Five pairs in 10 levels of a rectangular box, with constant pairing

A grain has 10 twofold levels at ε₁, …, ε₁₀ = 0, 0.8, 2.3, 3.9, 5, 5.9, 7.4, 8.2, 8.5, 9. With b_i† creating a pair in level i and n_i = b_i†b_i = 0 or 1, H = Σ 2ε_i n_i − Σ G_ij b_i†b_j, where G_ij = 0.3 for all i and j. Bound the lowest energy E of 10 electrons that are all paired (252 states).

Bounds are rounded outwards (lower ones down, upper ones up). Gaps come from the printed numbers.

The best single filling of five levels gives E ≤ 24 − 1.5 = 22.5. Second-order perturbation theory lowers that by 0.3²/1.8 + 0.3²/4 + 0.3²/4.8 + 0.3²/6.4 + … (25 terms) ≈ 0.277, to 22.223, which the bounds below show to be over E. ⟨H⟩ is linear in the positive matrix P_ij = ⟨b_i†b_j⟩ of trace 5, and a single pair's energies are ≥ −0.48, 1.28, 4.26, 7.45, …, so E ≥ 5·(−0.48) = −2.40. Yang's cap of 5·6/10 = 3 on P's eigenvalues gives E ≥ 3·(−0.48) + 2·1.28 ≥ 1.12.

Projected BCS gives E ≤ 22.1108 and diagonalization gives E ≤ 22.0951, a gain of 0.4049 on the single filling, and gaps are shares of that. Minimizing ⟨H⟩ under more and more conditions that every state obeys (⪰ 0 marks a Gram matrix) gives lower bounds:
(1) P ⪰ 0, ⟨n_i⟩ ≤ 1 and Σ⟨n_i⟩ = 5 (55 moments, 20 ms): E ≥ 14.4082, gap 1898%. This optimum has |P(1,2)| = 1.00, above √((1 − ⟨n₁⟩)(1 − ⟨n₂⟩)) = √((1 − 1.00)(1 − 1.00)), which (2) forbids.
(2) Holes, ⟨b_i b_j†⟩ ⪰ 0 (55 moments, 20 ms): E ≥ 22.0776, gap 4.3%.
(3) Positive density matrices for all 45 sets of two levels (100 moments, 0.1 s): E ≥ 22.0776, no gain to these digits.
(4) ⟨n_i n_j⟩ ⪰ 0 and Σ_j ⟨n_i n_j⟩ = 5⟨n_i⟩ (100 moments, 0.1 s): E ≥ 22.0847, gap 2.6%.
(5) The 20 matrices ⟨m b_i†b_j + (1 − m) b_j b_i†⟩ ⪰ 0, with m = n_k or 1 − n_k and i, j ≠ k (100 moments, 0.2 s): E ≥ 22.0848, gap 2.5%.
(6) Both halves of (5) separately, with Σ_(k≠i,j) ⟨n_k b_i†b_j⟩ = 4 P_ij for i ≠ j (460 moments, 0.4 s): E ≥ 22.0894, gap 1.4%.
At (5), dropping (2) gives 22.0608, (3) gives 22.0776 and (4) gives 22.0808.

Some of the moments at some of these optima (uncertified), beside the trial states':
optimum | (1) | (2) | (4) | (6) | projected BCS | diagonalization
⟨n₁⟩ | 1.00 | 1.00 | 1.00 | 1.00 | 1.00 | 1.00
⟨n₂⟩ | 1.00 | 0.99 | 0.99 | 0.99 | 1.00 | 1.00
⟨n₃⟩ | 1.00 | 0.99 | 0.99 | 0.99 | 0.99 | 0.99
⟨n₄⟩ | 1.00 | 0.97 | 0.98 | 0.98 | 0.98 | 0.98
⟨n₅⟩ | 0.62 | 0.92 | 0.92 | 0.92 | 0.94 | 0.93
⟨n₆⟩ | 0.20 | 0.08 | 0.08 | 0.07 | 0.06 | 0.07
⟨n₇⟩ | 0.07 | 0.02 | 0.02 | 0.02 | 0.02 | 0.02
⟨n₈⟩ | 0.04 | 0.01 | 0.01 | 0.01 | 0.01 | 0.01
⟨n₉⟩ | 0.04 | 0.01 | 0.01 | 0.01 | 0.01 | 0.01
⟨n₁₀⟩ | 0.03 | 0.01 | 0.01 | 0.01 | 0.01 | 0.01
P(5,1) | 0.79 | 0.02 | 0.02 | 0.02 | 0.02 | 0.02
P(5,4) | 0.79 | 0.05 | 0.04 | 0.04 | 0.04 | 0.04
P(5,6) | 0.35 | 0.24 | 0.23 | 0.22 | 0.18 | 0.22
P(5,7) | 0.20 | 0.10 | 0.09 | 0.10 | 0.10 | 0.09
P(5,10) | 0.14 | 0.06 | 0.06 | 0.06 | 0.06 | 0.06
P's top eigenvalue | 5.00 | 1.16 | 1.14 | 1.13 | 1.12 | 1.13

So E is 22.0894 to 22.0951, with the lower bound from step (6), whose own certificate isn't printed. Other sectors are bounded by separate runs of step (6) and of the trial states. With levels 5 and 6 blocked by single electrons (energy 5 + 5.9) and four pairs in the rest, the total is 23.5599 to 23.5604. Breaking that pair changes the energy by 1.4648 to 1.4710, against 0.9 without interaction. With levels 4 and 6 blocked by single electrons (energy 3.9 + 5.9) and four pairs in the rest, the total is 24.6376 to 24.6382. Breaking that pair changes the energy by 2.5425 to 2.5488, against 2 without interaction.